How strongly can an electron–hole liquid bind?

Electrons of charge −1 and mass 1 neutralize holes of charge 1 and principal masses 1, 1 and 3, in three dimensions, with Coulomb forces, in Hartree units. Both are fermions, whose numbers of flavours (spins and valleys, electrons first) are (2, 4), (4, 1), (4, 2), (6, 2) or (8, 8). We bound e, the least energy per hole over all numbers of particles.

The ratios of lower to upper bounds come from the printed numbers, and are rounded up.

Freeze one species, and let the other, with ν flavours and density ρ, move among them. By the Lieb–Thirring inequality its kinetic energy is at least K∫ρ^(5/3), with K = 0.3(6π²/(1.456ν))^(2/3)/m, where the geometric mean mass m is 1 for electrons and 1.443 for holes. Each step is rounded to the safe side.

Baxter's inequality bounds the whole Coulomb energy by −pΣ1/Dᵢ, Dᵢ being a moving particle's distance to the nearest frozen one, and p = 3. Add and subtract μ for each moving particle. Minimizing over ρ, the well (p/r − μ)₊ around each frozen particle costs at most w/√μ, with w = (π²/2)(0.6/K)^(3/2)p³. So e ≥ −μ − w/√μ.

Flavours | (2, 4) | (4, 1) | (4, 2) | (6, 2) | (8, 8)
electrons move: K | 2.235 | 1.408 | 1.408 | 1.074 | 0.8869
w | 18.54 | 37.07 | 37.07 | 55.64 | 74.14
best μ | 4.41 | 7.00 | 7.00 | 9.18 | 11.1
e ≥ | −13.3 | −21.1 | −21.1 | −27.6 | −33.4
holes move: K | 0.9757 | 2.458 | 1.548 | 1.548 | 0.6146
w | 64.26 | 16.07 | 32.16 | 32.16 | 128.6
best μ | 10.1 | 4.01 | 6.37 | 6.37 | 16.0
e ≥ | −30.4 | −12.1 | −19.2 | −19.2 | −48.2

Thomas–Fermi theory keeps the screening. By Teller's theorem its molecules lie above their separate atoms. For an atom of charge z, any screened potential zχ(br)/r with χ(0) = 1 gives E ≥ −1.6π(0.6/K)^(3/2)z^(5/2)I/√b − z²bJ/2, with I = ∫χ^(5/2)dy/√y and J = ∫χ′²dy. The best b turns that into −cz^(7/3)/K.

χ(y) | I, a Beta function | J | c ≤
(1 − y)³, cut at 1 | B(1/2, 17/2) = 0.6169 | 9/5 | 2.329
(1 − y)⁶, cut at 1 | B(1/2, 16) = 0.4466 | 36/11 | 2.291
(1 + y)^(−1/2) | B(1/2, 3/4) = 2.396 | 1/8 | 2.365
(1 + y)^(−3) | B(1/2, 7) = 0.6820 | 9/7 | 2.225

By the Lieb–Oxford inequality, exchange and correlation gain at most 1.64∫ρ^(4/3). A share x of the kinetic energy caps that at 1.64²/(4xK) for each moving particle. So e ≥ −a/(1 − x) − s/x, which at best is −(√a + √s)², with the atoms' a = 2.225/K and s = 0.6724/K. Finally, split H = (T₁ + θV) + (T₂ + (1 − θ)V) to use both kinetic energies. Bounds −A and −B go with the coupling's square, so e ≥ −θ²A − (1 − θ)²B, or −AB/(A + B) at best.

Flavours | (2, 4) | (4, 1) | (4, 2) | (6, 2) | (8, 8)
electrons move: a | 0.9956 | 1.581 | 1.581 | 2.072 | 2.509
s | 0.3009 | 0.4776 | 0.4776 | 0.6261 | 0.7582
e ≥ | −2.40 | −3.80 | −3.80 | −4.98 | −6.03
holes move: a | 2.281 | 0.9053 | 1.438 | 1.438 | 3.621
s | 0.6892 | 0.2736 | 0.4344 | 0.4344 | 1.095
e ≥ | −5.48 | −2.18 | −3.46 | −3.46 | −8.70
electrons' θ, by Teller | 0.70 | 0.36 | 0.48 | 0.41 | 0.59
e ≥, both, by Baxter | −9.26 | −7.70 | −10.1 | −11.4 | −19.8
e ≥, both, by Teller | −1.67 | −1.39 | −1.82 | −2.05 | −3.57

From above, distant excitons with a spherical 1s orbital and the direction-averaged reduced mass 9/16 give e ≤ −0.2812. Fermi seas at hole density n give tn^(2/3) − un^(1/3), or −u²/(4t) at best.

Flavours | (2, 4) | (4, 1) | (4, 2) | (6, 2) | (8, 8)
t, kinetic | 4.126 | 4.969 | 3.800 | 3.372 | 1.930
u, exchange | 1.309 | 1.492 | 1.305 | 1.231 | 0.9185
e ≤, seas | −0.103 | −0.111 | −0.112 | −0.112 | −0.109
best lower/best upper | 5.94 | 4.95 | 6.48 | 7.30 | 12.7

So the matter is stable, and its binding is known to within a factor that runs from 4.95 to 12.7.